Exact dimer ground states of the spin-(3/2, 3/2, 1, 1) orthogonal-dimer chain

Each cell n ∈ ℤ has spins aₙ, bₙ, cₙ and dₙ of lengths 3/2, 3/2, 1 and 1 (ħ = 1), in that order. With Tₙ = aₙ + bₙ and Uₙ = cₙ + dₙ,

H = D + λV, D = Σₙ [0.5 Tₙ² + 0.5 Uₙ²], V = Σₙ [dₙ·Tₙ₊₁ + cₙ·Tₙ].

Singlets on these dimers have energy 0. Bracket the range −λ₋ ≤ λ ≤ λ₊ in which no state is lower.

Bounds are rounded outwards (lower ones down, upper ones up), but values after ≈ are rounded to the nearest. Percentages come from the printed bounds.

If C is a spin, or a sum of spins, outside a dimer of total spin T, and has length at most ℓ, then −r T²/2 ≤ C·T ≤ ℓ T²/2, with r = 1 for ℓ = ½ and ℓ + 1 otherwise, the triplet being the worst case. H ≥ 0 as long as each dimer's term in D pays for its terms in λV.

For λ > 0, the terms of V, grouped by dimer, obey (dₙ₋₁ + cₙ)·Tₙ ≥ −3 Tₙ²/2, so λ₊ ≥ 1/3. H is also the sum of the translates of

0.5 T₂² + 0.5 U₁² + λ[d₁·T₂ + c₂·T₂],

which on c₁…c₂ first turns negative at |λ| = 0.4153 for total spin 0, 0.5672 for 1, 0.8784 for 2 and 1.2730 for 3 (and no sooner for any other), so λ₊ ≥ 0.415.

Any state with ⟨λV⟩ < 0 wins once |λ| > ⟨D⟩/|⟨V⟩|. Trial states that gained little or nothing are left out. As a product state that repeats every two cells, couple d₁ + c₂ (spin 2) with a₂ to total spin ½, pointing up, so that, for example, ⟨d₁·a₂⟩ = −9/4, ⟨dᶻ₁⟩ = 1/2 and ⟨aᶻ₂⟩ = −1/2; likewise d₂ + c₃ with b₃, pointing down; point a₁ up and b₂ down. Per cell this has ⟨D⟩ = 25/4 and ⟨V⟩ = −6, so λ₊ ≤ 25/24 ≈ 1.0417. The best state of a finite run, with singlets elsewhere, gives λ₊ ≤ 1 on a₁…d₁ (total spin 1) and 0.6717 on c₁…d₂ (1). Matrix-product states of bond dimension χ give λ₊ ≤ 1.4944/2.3359 ≤ 0.6398 (χ = 4), 1.4915/2.6543 ≤ 0.562 (χ = 8), 1.4565/2.6032 ≤ 0.5596 (χ = 16) and 1.4566/2.6094 ≤ 0.5583 (χ = 32). Sharing each term among its copies in a cluster, equally or optimally, gives these lower bounds on λ₊:

best cluster tried of each length | equal shares | optimized | short of 0.5583 by | time
c₁…c₂ | 0.415 | 0.415 | 26% | 0.04 s
c₁…d₂ | 0.5319 | 0.5319 | 4.7% | 0.09 s
a₁…c₂ | 0.353 | 0.5319 | 4.7% | 2 s

So 0.5319 ≤ λ₊ ≤ 0.5583. The lower bound comes from the row c₁…d₂, and the upper from the state with χ = 32, by separate certificates that are not printed.

For λ < 0, the terms of −V, grouped by dimer, obey −(dₙ₋₁ + cₙ)·Tₙ ≥ −2 Tₙ²/2, so λ₋ ≥ 1/2. H is also the sum of the translates of

0.5 T₂² + 0.5 U₁² + λ[d₁·T₂ + c₂·T₂],

which on c₁…c₂ first turns negative at |λ| = 0.6674 for total spin 2, 0.8826 for 3, 1.1078 for 4 and 1.2688 for 5 (and no sooner for any other), so λ₋ ≥ 0.667.

As a product state that repeats every two cells, couple a₁ with b₁ to a singlet, so that ⟨a₁·b₁⟩ = −15/4; couple d₁ + a₂ (spin 5/2) with c₁ to total spin 3/2, pointing up, so that ⟨c₁·d₁⟩ = −7/5, ⟨c₁·a₂⟩ = −21/10, ⟨dᶻ₁⟩ = 21/25, ⟨aᶻ₂⟩ = 63/50 and ⟨cᶻ₁⟩ = −3/5; couple b₂ + c₂ (spin 5/2) with d₂ to total spin 3/2, pointing up, so that ⟨b₂·d₂⟩ = −21/10, ⟨c₂·d₂⟩ = −7/5, ⟨bᶻ₂⟩ = 63/50, ⟨cᶻ₂⟩ = 21/25 and ⟨dᶻ₂⟩ = −3/5. Per cell this has ⟨D⟩ = 2043/625 and ⟨V⟩ = 1599/625, so λ₋ ≤ 681/533 ≈ 1.2777. Finite runs give λ₋ ≤ 0.8539 on c₁…d₂ (total spin 1). Matrix-product states give λ₋ ≤ 1.4262/1.8063 ≤ 0.7896 (χ = 4), 1.3351/1.7528 ≤ 0.7617 (χ = 8), 1.3255/1.7575 ≤ 0.7542 (χ = 16) and 1.3225/1.7606 ≤ 0.7512 (χ = 32). Clusters give these lower bounds on λ₋:

best cluster tried of each length | equal shares | optimized | short of 0.7512 by | time
c₁…c₂ | 0.667 | 0.667 | 11% | 0.04 s
c₁…d₂ | 0.711 | 0.711 | 5.4% | 0.09 s
b₁…d₂ | 0.711 | 0.711 | 5.4% | 0.7 s

So 0.711 ≤ λ₋ ≤ 0.7512. The lower bound comes from the row c₁…d₂, and the upper from the state with χ = 32, by separate certificates that are not printed.